A particle in a wavy disc with the harmonics 1 and 5

A hard wall follows (0.8ρ cos t, ρ sin t), with ρ = 1 + 0.15 cos t − 0.05 cos 5t. Bound the lowest eigenvalue λ of the continuum −∇² inside.

Bounds, including those on the sums u and v, are rounded outwards (lower ones down, upper ones up). Percentages come from the printed bounds.

The area is 0.81π, so Faber–Krahn gives λ ≥ 7.139. In polar coordinates, these two sums solve −∇²ψ = k²ψ exactly, for k = 2.69 and 2.76:

u = J₀(2.69r) + 0.37 J₁(2.69r) cos θ − 0.3 J₂(2.69r) cos 2θ − 0.22 J₃(2.69r) cos 3θ + 0.4 J₄(2.69r) cos 4θ − 4.1 J₅(2.69r) cos 5θ + 5.2 J₆(2.69r) cos 6θ
v = J₀(2.76r) + 0.39 J₁(2.76r) cos θ − 0.28 J₂(2.76r) cos 2θ − 0.29 J₃(2.76r) cos 3θ + 0.5 J₄(2.76r) cos 4θ − 3.6 J₅(2.76r) cos 5θ + 4.1 J₆(2.76r) cos 6θ

Along the part of the wall that symmetry doesn't repeat, with each term rounded to three decimals and left out if that gives zero:

t | r, θ | u on the wall | v on the wall
0° | 0.880, 0.0° | 0.020 + 0.195 − 0.128 − 0.042 + 0.025 − 0.063 + 0.016 = 0.023 | −0.012 + 0.200 − 0.122 − 0.059 + 0.033 − 0.062 + 0.015 = −0.007
15° | 0.922, 18.5° | −0.039 + 0.176 − 0.106 − 0.027 + 0.008 + 0.003 − 0.008 = 0.007 | −0.071 + 0.180 − 0.101 − 0.037 + 0.011 + 0.003 − 0.007 = −0.022
30° | 1.002, 35.8° | −0.141 + 0.133 − 0.044 + 0.017 − 0.030 + 0.112 − 0.027 = 0.020 | −0.171 + 0.133 − 0.042 + 0.023 − 0.041 + 0.110 − 0.025 = −0.013
45° | 1.034, 51.3° | −0.177 + 0.096 + 0.031 + 0.053 − 0.038 + 0.029 + 0.024 = 0.018 | −0.206 + 0.095 + 0.030 + 0.074 − 0.051 + 0.029 + 0.022 = −0.007
60° | 1.002, 65.2° | −0.140 + 0.069 + 0.091 + 0.054 − 0.006 − 0.092 + 0.028 = 0.004 | −0.170 + 0.069 + 0.086 + 0.074 − 0.008 − 0.091 + 0.026 = −0.014
75° | 0.979, 77.9° | −0.112 + 0.036 + 0.127 + 0.031 + 0.023 − 0.087 − 0.009 = 0.009 | −0.143 + 0.036 + 0.120 + 0.044 + 0.032 − 0.086 − 0.008 = −0.005
90° | 1.000, 90.0° | −0.138 + 0.141 + 0.038 − 0.033 = 0.008 | −0.168 + 0.133 + 0.051 − 0.030 = −0.014
105° | 0.997, 102.1° | −0.135 − 0.035 + 0.128 − 0.033 + 0.025 + 0.095 − 0.010 = 0.035 | −0.165 − 0.035 + 0.121 − 0.045 + 0.034 + 0.093 − 0.009 = −0.006
120° | 0.906, 114.8° | −0.017 − 0.079 + 0.085 − 0.043 − 0.004 + 0.059 + 0.016 = 0.017 | −0.049 − 0.081 + 0.081 − 0.061 − 0.006 + 0.058 + 0.015 = −0.043
135° | 0.777, 128.7° | 0.171 − 0.132 + 0.025 − 0.028 − 0.014 − 0.008 + 0.005 = 0.019 | 0.141 − 0.137 + 0.024 − 0.040 − 0.020 − 0.008 + 0.005 = −0.035
150° | 0.706, 144.2° | 0.282 − 0.174 − 0.031 − 0.007 − 0.009 − 0.023 − 0.004 = 0.034 | 0.253 − 0.183 − 0.030 − 0.011 − 0.012 − 0.022 − 0.003 = −0.008
165° | 0.707, 161.5° | 0.280 − 0.204 − 0.079 + 0.014 + 0.003 − 0.001 − 0.002 = 0.011 | 0.251 − 0.214 − 0.076 + 0.020 + 0.004 − 0.001 − 0.002 = −0.018
180° | 0.720, 180.0° | 0.260 − 0.215 − 0.102 + 0.026 + 0.012 + 0.025 + 0.005 = 0.011 | 0.231 − 0.225 − 0.098 + 0.037 + 0.017 + 0.025 + 0.005 = −0.008

A fine grid with a bound on the second derivative proves u ≥ 0.0035 and v ≤ −0.0043 on the whole wall. As v(0) = 1, a nodal domain of v lies inside, so λ ≤ 2.76² = 7.6176. If u were negative somewhere inside, that nodal domain would have the level 2.69², and so by Faber–Krahn an area of at least 0.7992π. For r ≤ 0.15, |Jₘ(x)| ≤ (x/2)ᵐ/m! gives u ≥ J₀(0.4035) − 0.082 > 0. The remaining area 0.7875π is too small. So u is positive, and by Barta λ ≥ 2.69² = 7.2361. Linear programs for the coefficients, which must leave a margin for the gaps in the grid, give:

highest order | lower | upper | gap/upper | time
0 | 5.4 | 11.8 | 54% | 0.2 s
1 | 5.64 | 9.30 | 39% | 0.3 s
2 | 6.62 | 8.15 | 19% | 0.3 s
4 | 6.72 | 8.03 | 16% | 0.4 s
7 | 7.33 | 7.52 | 2.5% | 0.6 s
11 | 7.387 | 7.459 | 0.97% | 1.0 s
17 | 7.415 | 7.431 | 0.22% | 1.5 s

The best lower bound, 7.415, beats Faber–Krahn by 3.9%.